The scattering length of the finite-range potential 1 − r + r² in the s wave, bounded by its Born series

In the continuum in three dimensions, H = −∇² + g v(r) (ħ = 1, mass ½), with v(r) = 1 − r + r² for r < 1 and v = 0 beyond. At zero energy and ℓ = 0 the radial function R approaches 1 − a/r. How tightly do N Born terms confine a at g = −2.3 and g = 80, and what changes with ℓ = 1?

Bounds are rounded outwards (lower ones down, upper ones up), as is the limit on the eigenvalues x, but coefficients in formulas go to the nearest. Percentages, except shares of μ, come from the printed numbers.

Expand R = Σ(−g)ⁿfₙ from the free solution f₀ = 1. Later orders are bounded and solve −fₙ₊₁″ − 2fₙ₊₁′/r = v fₙ with fₙ₊₁′(1) = −fₙ₊₁(1). Then a = m₀g − m₁g² + m₂g³ − …, with mₙ = fₙ₊₁(1).

v f₀ = 1 − r + r²
f₁ = 5/12 − r²/6 + r³/12 − r⁴/20
m₀ = 17/60 ≈ 0.2833333
v f₁ = 5/12 − 5r/12 + r²/4 + r³/4 − 3r⁴/10 + 2r⁵/15 − r⁶/20
f₂ = 1459/10080 − 5r²/72 + 5r³/144 − r⁴/80 − r⁵/120 + r⁶/140 − r⁷/420 + r⁸/1440
m₁ = 53/560 ≈ 0.09464286
v f₂ = 1459/10080 − 1459r/10080 + 253r²/3360 + 5r³/48 − 7r⁴/60 + 7r⁵/180 + r⁶/336 − r⁷/56 + 103r⁸/10080 − 31r⁹/10080 + r¹⁰/1440
f₃ = 108841/2217600 − 1459r²/60480 + 1459r³/120960 − 253r⁴/67200 − r⁵/288 + r⁶/360 − r⁷/1440 − r⁸/24192 + r⁹/5040 − 103r¹⁰/1108800 + 31r¹¹/1330560 − r¹²/224640
m₂ = 345383/10810800 ≈ 0.03194796
m₃ ≈ 0.01079545, m₄ ≈ 0.003648256, m₅ ≈ 0.001232920, m₆ ≈ 0.0004166634

These are moments of a positive measure μ on the eigenvalues x of the Birman–Schwinger kernel K = √v (−∇²)⁻¹ √v, and a = ∫ g dμ/(1 + gx). Here Tr K = 5/12 ≈ 0.41667, which exceeds each x, so 0 < x < 1/2.4. For g > −2.4, Jensen's inequality for dμ shows that (17g/60)/(1 + 159g/476) is below a for repulsion and above it for attraction. For x dμ it gives a ≤ 17g/60 − (53g²/560)/(1 + 0.337563g). For (1 − 2.4x)dμ, whose mean is (m₁ − 2.4m₂)/(m₀ − 2.4m₁) ≈ 0.319765, it gives a ≥ 0.241613g/(1 + 0.319765g) + 0.0417201g/(1 + 5g/12). With m₀m₂ − m₁² ≈ 0.000094651, m₀m₃ − m₁m₂ ≈ 0.000035065 and m₁m₃ − m₂² ≈ 1.0401×10⁻⁶, the two-point Gauss rule sharpens the first formula to (17g/60 + 0.0103208g²)/(1 + 0.370460g + 0.0109886g²). Decimals are shown rounded, while these formulas, the Born sums and the bounds use unrounded ones. The tables use such rules for N moments, fixing nodes at the ends of the range as needed (Radau, Lobatto), and gaps are relative to a as found by direct integration.

At g = −2.3 the sector has no bound state, since 2.3 < 2.4:
N | Born sum | lower | upper | gap
1 | −0.6517 | −15.7 | −0.65 | 519%
2 | −1.152 | −12.67 | −2.812 | 340%
3 | −1.541 | −4.41 | −2.8907 | 52%
4 | −1.843 | −3.04 | −2.897388 | 4.9%
5 | −2.078 | −2.8988 | −2.8974450 | 0.047%
6 | −2.260 | −2.897480 | −2.897446499 | 0.0012%
Direct integration (uncertified) gives −2.897446507, so the four-term sum misses by 36% and the Gauss rule by 0.0020%.

At g = 80 the series diverges, its radius being below m₀/m₁ ≈ 2.994:
N | Born sum | lower | upper | gap
1 | 22.67 | 0.660 | 22.7 | 2490%
2 | −583.0 | 0.817 | 5.03 | 476%
3 | 15770 | 0.824 | 1.038 | 24%
4 | −426400 | 0.8787 | 1.022 | 16%
5 | 1.153×10⁷ | 0.8790 | 0.8898 | 1.2%
6 | −3.117×10⁸ | 0.88484 | 0.8896 | 0.54%
7 | 8.426×10⁹ | 0.88486 | 0.88531 | 0.051%
Direct integration (uncertified) gives 0.88518, so the upper bound has 95% of the slack at N = 4. The hard sphere's a ≤ 1 beats the upper bound up to N = 4.

With ℓ = 1, R approaches r − a/r², R/r = Σ(−g)ⁿfₙ, f₀ = 1 and −fₙ₊₁″ − 4fₙ₊₁′/r = v fₙ with fₙ₊₁′(1) = −3fₙ₊₁(1):
v f₀ = 1 − r + r²
f₁ = 5/36 − r²/10 + r³/18 − r⁴/28
m₀ = 37/630 ≈ 0.05873016
v f₁ = 5/36 − 5r/36 + 7r²/180 + 7r³/45 − 241r⁴/1260 + 23r⁵/252 − r⁶/28
f₂ = 14351/1058400 − r²/72 + 5r³/648 − r⁴/720 − 7r⁵/1800 + 241r⁶/68040 − 23r⁷/17640 + r⁸/2464
m₁ = 3557/748440 ≈ 0.004752552
m₂ ≈ 0.0004008367, m₃ ≈ 0.00003408549
Now Tr K = 5/36 ≈ 0.13889 and Tr K² = 3107/396900 ≈ 0.0078282, so 0 < x < 1/11.3. For g > −11.3, 0.0100841g/(1 + 0.0443859g) + 0.0486460g/(1 + 10g/113) ≤ a ≤ 37g/630 − (3557g²/748440)/(1 + 0.0843414g). At g = −2.3 that is −0.166310 ≤ a ≤ −0.166271, around the integrated −0.166283667, a gap of 0.023% instead of 52%. The Gauss rule (37g/630 + 0.00120687g²)/(1 + 0.101471g + 0.00138618g²) gives a ≤ −0.166283584. Numerically, the largest x is 1/11.73 instead of 1/2.959, and its share of μ 94% instead of 99%.